A Delsarte–Yudin test of the axes through a Reed–Solomon code of length 7 and dimension 3 over GF(7) as a ground state of 1/r² on ℝP⁴¹

N = 343 undirected axes in ℝ⁴² act as classical particles. Two at an angle θ have the distance r = sin θ. The energy E sums 1/r² over all 58653 pairs, and E₀ is its minimum. The candidate is the axes through the values of all polynomials of degree below 3 over GF(7) at 7 fixed points, with each symbol replaced by a vertex of a regular simplex in ℝ⁶ centred at 0 and the whole vector normalized.

Bounds are rounded outwards (lower ones down, upper ones up). Unlike other decimals, differences from a bound (also as percentages) use its printed value.

Words that differ in w places have the inner product 1 − (1/6)w. Any 3 symbols determine a word, so inclusion–exclusion counts its partners as 126 at w = 5, 84 at w = 6, 132 at w = 7. For axes these inner products are squared.

With t = cos²θ, a pair has f(t) = 1/(1 − t). The zonal polynomials of ℝP⁴¹ are P₁ = (42t − 1)/41, P₂ = (2024t² − 264t + 3)/1763, P₃ = (7360t³ − 2208t² + 138t − 1)/5289, … Decimals are calculated from unrounded values, and then rounded.
t | partners n | f | P₁ | P₂ | P₃
0 | 84 | 1 | −1/41 | 3/1763 | −1/5289
1/36 | 258 | 36/35 | 1/246 | −449/285606 | 1877/7711362
So E/N = ½ Σ n f = 6114/35. The candidate's structure factors S_k = 1 + Σ n P_k are S₁ = 0, S₂ = 35098/47601, S₃ = 1.0469, so it's a 1-design. Any configuration's S_k are sums of squares, and for h = Σ c_k P_k,
2E/N = 343c₀ − h(1) + Σ n (f − h) + Σ_(k≥1) c_k S_k.
A bound needs h ≤ f and c₁, c₂, … ≥ 0.

Interpolating f at its own 0, 1/36, 1/36 gives Newton coefficients 1, 36/35, 1296/1225, and h = 96731/94325 + (43788/39445) P₁ + (285606/309925) P₂. It proves E₀/N ≥ 174.3459, and misses the candidate by (c₂S₂)/2 ≈ 0.340.

With S₁ = 0 the 342 partners have the mean t = 43/2052, so Jensen's inequality suggests a tangent nearby. At t = 1/48, f = 48/47 and f′ = 2304/2209, so the tangent is h = 15840/15463 + (15744/15463) P₁. The slack f − h = (2304/2209)(t − 1/48)²/(1 − t) is nonnegative on [0, 1). Hence E₀/N ≥ (343c₀ − h(1))/2 = (343 × 15840/15463 − 96/47)/2, and
174.6600 ≤ E₀/N ≤ 174.6858.

These bounds differ by 0.0258, which is 3.7% of the 0.699 saved over random positions. Of the slack, 74.0% comes from t = 0 and 26.0% from t = 1/36.